Temple's bound by hand for the lowest S level of charges −2, −1, +7 with masses 2, 1, 20

Particles 1, 2 and 3 have charges −2, −1, +7 and masses 2, 1, 20, and move in continuous space. With ħ = 1,
H = p₁²/4 + p₂²/2 + p₃²/40 − 14/r₁ − 7/r₂ + 2/r₁₂,
where r₁ and r₂ are measured from particle 3 and p₃ = −p₁ − p₂.
The S sector has L = 0 and even parity. Its continuum starts at E∞ = −178.18181818…, the 1s energy of the pair (1, 3), whose reduced mass is about 1.818. Enclose its lowest level E₁ with a single exponential, relative to the binding energy B = E∞ − E₁.

Bounds are rounded outwards (lower ones down, upper ones up). Gaps and the final percentages come from the printed numbers.

Removing the recoil. Particle 3's kinetic energy and a share of particle 1's attraction form a hydrogenic problem, so p₃²/40 − 1.27/r₁ ≥ −20 × 1.27²/2. That leaves an atom with a fixed centre:
H ≥ H′ = p₁²/4 + p₂²/2 − 12.73/r₁ − 7/r₂ + 2/r₁₂ − 16.129

The next level. Removing the positive term 2/r₁₂ lowers the first levels to −202.6819 (1s1s), −184.3069 (1s2s) and −180.9041… (1s3s). On 1s1s and 1s2s, r₁₂ has the matrix D ≈ [0.2244, −0.07780; −0.07780, 0.8598], and by Cauchy–Schwarz 1/r₁₂ is at least the operator that is D⁻¹ on them and 0 elsewhere (Bazley's projection). Adding 2D⁻¹ to their energies gives [−193.4806, 0.8326; 0.8326, −181.9054], with eigenvalues −193.540 and −181.846. 1s3s and the higher states stay put, so, rounding down, E₂ ≥ −181.85. With no level in between, (H − E₁)(H + 181.85) ≥ 0, which is Temple's E₁ ≥ ⟨H⟩ − σ²/(−181.85 − ⟨H⟩) for a state with ⟨H⟩ < −181.85 and variance σ².

An uncorrelated function. Take φ = exp(−25.5r₁ − 5.2r₂), with θᵢ the angle at particle i:
Hφ/φ ≈ −193.0148 + 0.025/r₁ − 1.54/r₂ + 2/r₁₂ − 6.63 cos θ₃.
Here ⟨1/r₁⟩ = 25.5, ⟨1/r₂⟩ = 5.2, ⟨1/r₁₂⟩ ≈ 4.9269 and ⟨cos θ₃⟩ = 0, so ⟨H⟩ ≈ −193.0148 + 0.6375 − 8.0080 + 9.8538 = −190.5315, which rounds up to −190.53. Also ⟨1/r₁₂²⟩ ≈ 45.076, ⟨1/r₁²⟩ = 1300.5, ⟨1/(r₁r₁₂)⟩ ≈ 128.80, ⟨1/r₂²⟩ = 54.08, ⟨1/(r₂r₁₂)⟩ ≈ 41.116, ⟨cos² θ₃⟩ = 1/3 and ⟨cos θ₃/r₁₂⟩ ≈ 0.60768. The covariances of 1/r₁, 1/r₂, 1/r₁₂ and cos θ₃ are
[650.25, 0, 3.1641, 0; 0, 27.040, 15.496, 0; 3.1641, 15.496, 20.802, 0.60768; 0, 0, 0.60768, 0.33333].
Weighted by the coefficients in Hφ/φ, the diagonal gives 0.406 + 64.128 + 83.208 + 14.652 and the cross terms −111.255, so σ² ≈ 51.14. Subtracting 51.14/8.68 gives −196.43 ≤ E₁ ≤ −190.53.

A correlated function. Take φ = exp(−25.5r₁ − 5.4r₂ + 0.15r₁₂):
Hφ/φ ≈ −194.1446 + 0.025/r₁ − 1.33/r₂ + 1.775/r₁₂ + 1.9125 cos θ₁ + 0.81 cos θ₂ − 6.885 cos θ₃.
Here ⟨1/r₁⟩ ≈ 25.4699, ⟨1/r₂⟩ ≈ 5.25800, ⟨1/r₁₂⟩ ≈ 4.96186, ⟨cos θ₁⟩ ≈ 0.200465, ⟨cos θ₂⟩ ≈ 0.946640 and ⟨cos θ₃⟩ ≈ −0.00556847, so ⟨H⟩ ≈ −194.1446 + 0.6367 − 6.9931 + 8.8073 + 0.3834 + 0.7668 + 0.0383 = −190.5052, which rounds up to −190.50. The covariances of 1/r₁, 1/r₂, 1/r₁₂, cos θ₁, cos θ₂ and cos θ₃ are
[649.21, −0.092401, 3.3264, −1.6332, 0.61600, 0.045366; −0.092401, 27.768, 15.708, 0.61600, −0.40432, 0.0023784; 3.3264, 15.708, 20.973, −0.071512, −0.33770, 0.61600; −1.6332, 0.61600, −0.071512, 0.32244, −0.013243, −0.30244; 0.61600, −0.40432, −0.33770, −0.013243, 0.020443, −0.015856; 0.045366, 0.0023784, 0.61600, −0.30244, −0.015856, 0.33309].
Weighted by the coefficients in Hφ/φ, the diagonal gives 0.406 + 49.119 + 66.078 + 1.179 + 0.013 + 15.790 and the cross terms −84.642, so σ² ≈ 47.94. Subtracting 47.94/8.65 gives −196.05 ≤ E₁ ≤ −190.50.

For scale, a separate calculation with 91 Hylleraas terms gives −190.6120 ≤ E₁ ≤ −190.6082, whose upper end gives B ≈ 12.4. These are several choices of exp(−αr₁ − βr₂ + γr₁₂), some tuned on a coarse grid:
choice | α, β, γ | E₁ ≤ | σ² | E₁ ≥ | gap/B
hydrogenic | 25.4545…, 20/3, 0 | −189.21 | 119.33 | −205.43 | 1.3
tuned for ⟨H⟩ at γ = 0 | 25.3, 5, 0 | −190.549 | 54.814 | −196.86 | 0.51
tuned for Temple at γ = 0 | 25.5, 5.2, 0 | −190.53 | 51.14 | −196.43 | 0.48
tuned for ⟨H⟩ | 25.3, 5, −0.05 | −190.55 | 56.4 | −197.04 | 0.52
tuned for Temple | 25.5, 5.4, 0.15 | −190.50 | 47.94 | −196.05 | 0.45
exact cusps | 25.4545…, 20/3, 4/3 | −189.83 | 200 | −214.9 | 2.0

One more term, ψ = (1 + t f) exp(−25.5r₁ − 5.4r₂ + 0.15r₁₂), with t chosen for the lower bound:
f | t | E₁ ≤ | σ² | E₁ ≥ | gap/B
r₁₂² | −0.39 | −190.43 | 42.7 | −195.41 | 0.40
r₁r₂ cos θ₃ | 1.2 | −190.54 | 35.73 | −194.66 | 0.33
r₂² | 3.7 | −189.61 | 37.3 | −194.42 | 0.39
The table leaves out f = r₁₂, (r₁ − r₂)², r₁r₂, r₁, r₂ and (r₁₂ − r₂), each of which removes under 3% of the lower bound's error. For f = r₂², in Lehmann's form, E₁ ≥ −181.85 + ‖(H + 181.85)ψ‖²/⟨ψ|H + 181.85|ψ⟩ ≈ −181.85 − (122.9 + 18.32t + 1.814t²)/(8.655 + 2.057t + 0.06426t²), which at t = 3.7 is at least −194.42.

Measured from −190.6082, that function's upper bound is 8.1% of B higher and its lower bound 31% lower, against 97% without repulsion. Bazley's small matrix itself gives E₁ ≥ −193.54, which is 24% lower, and so beats every Temple bound from these one- and two-term functions.